Lower bounds from spin-reflection positivity for an acyclic C₁₂H₁₄ non-Kekulé diradical in the Hubbard model

The molecule is C₁₂H₁₄, with the SMILES [CH2]C=C(C=C)C(=CC=C)C([CH2])=C. Its 12 carbons, numbered in that order, have one π orbital each, and the 11 bonds are 1–2–3–4–5, 6–7–8–9, 10–11, 3–6, 6–10 and 10–12. The Hamiltonian is H = −t Σ hᵢⱼ + U Σ nᵢ↑nᵢ↓, where hᵢⱼ = Σσ (c†ᵢσ cⱼσ + h.c.) hops along a bond. Here t = 1 and U = 4, so energies are in units of t.

E(M) is the lowest energy of this finite lattice model with 12 π electrons and Sᶻ = M, that is, with total spin at least M. We certify these energies and the spin gap.

Bounds are rounded outwards (lower ones down, upper ones up), unless marked ≈. Differences and percentages come from the printed numbers, and errors marked < are rounded up.

Atoms 1, 3, 5, 7, 9 and 10 form one sublattice, against six in the other, and we start from half the difference, M = 0. Exchange particles and holes for the down spins, with a sign on one sublattice. A state becomes a 924×924 matrix W, indexed by the occupations a of six up electrons and b of six down holes. H acts as L(W) = TW + WT + D∘W, where T is the spinless hopping, ∘ multiplies entries, and D(a, b) = 24 − 4a·b. The cross term is minus a Gram matrix.

Replacing a Hermitian W by |W| can't raise that term and changes no other, so some lowest state has W₀ ⪰ 0 (Lieb). If W ≻ 0 and L(W) ⪰ eW, then E(0) tr(W₀W) = tr(W₀L(W)) ≥ e tr(W₀W). This matrix form of Barta's bound needs only 924×924 factorizations for 853,776 amplitudes. The Hückel levels are ±2.236, ±1.618, ±1.414, ±1, ±0.618 and 0 (twice). W = 1 has L(W) = 2T, so the lowest six give e ≈ 2×(−6.886) = −13.772. The best determinant found gives −5.10722 and a converged Lanczos vector −6.28301. Errors below are measured from the latter, as shares of the correlation energy between the two, 1.17579.

The matrix exp(−βT) is a projected spin-density-wave state, and multiplying its entries by exp(−gD), a Gutzwiller factor, keeps it positive. With tr W² = 1 and δ = 10⁻⁷ added to the diagonal, the largest e and the Rayleigh quotient bracket E(0) (a dash is below −100):

β | g = 0 | g = 0.05 | g = 0.1 | g = 0.2 | g = 0.3
0.3 | [−8.2, −4.6] | [−8.9, −4.2] | [−9.6, −3.7] | [−10.7, −2.7] | [−11.6, −1.9]
0.5 | [−19, −5.39] | [−7.4, −5.34] | [−7.9, −5.0] | [−9.3, −4.0] | [−10.5, −3.0]
0.7 | [−55, −5.2] | [−17, −5.64] | [−7.13, −5.66] | [−8.3, −4.9] | [−9.7, −3.8]
1.5 | [–, −3.6] | [−53, −4.9] | [−20, −5.71] | [−8.1, −6.03] | [−8.5, −5.2]
3 | [–, −2.7] | [−71, −4.1] | [−32, −5.2] | [−15.6, −5.95] | [−12.4, −5.43]
10 | [–, −2.4] | [−93, −3.9] | [−72, −4.9] | [−85, −5.82] | [−91, −5.38]

The best lower bound here, at β = 0.7 and g = 0.1, errs by 72%, and the best upper bound, at β = 1.5 and g = 0.2, by 22%. Lanczos vectors grown from W = 1 needn't be positive, so δ is tuned for their lower bounds.

steps | least eigenvalue of W | δ | E(0) ≥ | error | E(0) ≤ | error
4 | −0.02 | 0.03 | −8.26 | 168% | −5.240 | 89%
8 | −0.008 | 0.03 | −8.34 | 175% | −6.103 | 15%
12 | −0.005 | 0.1 | −10.14 | 328% | −6.250 | 2.8%
16 | −0.003 | 0.03 | −10.21 | 334% | −6.2772 | 0.49%
24 | −2×10⁻⁴ | 0.001 | −8.08 | 153% | −6.28291 | 0.0085%
32 | 3×10⁻⁶ | 3×10⁻⁵ | −6.375 | 7.8% | −6.28301 | <0.0009%

After 97 Lanczos steps, W's eigenvalues begin 0.493, 0.493, 0.199, 0.199 and 0.181. With δ = 10⁻⁹ it proves −6.28302 ≤ E(0) ≤ −6.28301, in 12 s. Other sectors go the same way.

M | size of W | free electrons | E(M) ≥ | E(M) ≤ | E(M) − E(M − 1)
0 | 924 | −13.772 | −6.2831 | −6.2830 | –
1 | 792 | −13.772 | −6.2357 | −6.2356 | [0.0473, 0.0475]
2 | 495 | −12.536 | −5.6910 | −5.6909 | [0.5446, 0.5448]
3 | 220 | −10.536 | −4.8318 | −4.8317 | [0.8591, 0.8593]
4 | 66 | −7.708 | −3.5350 | −3.5349 | [1.2967, 1.2969]
5 | 12 | −4.472 | −2.0529 | −2.0528 | [1.4820, 1.4822]
6 | 1 | 0.000 | 0.0000 | 0.0000 | [2.0528, 2.0529]

So the ground state is a singlet, and the lowest state of higher spin is 0.0473 to 0.0475 above it, against 0.000 for free electrons.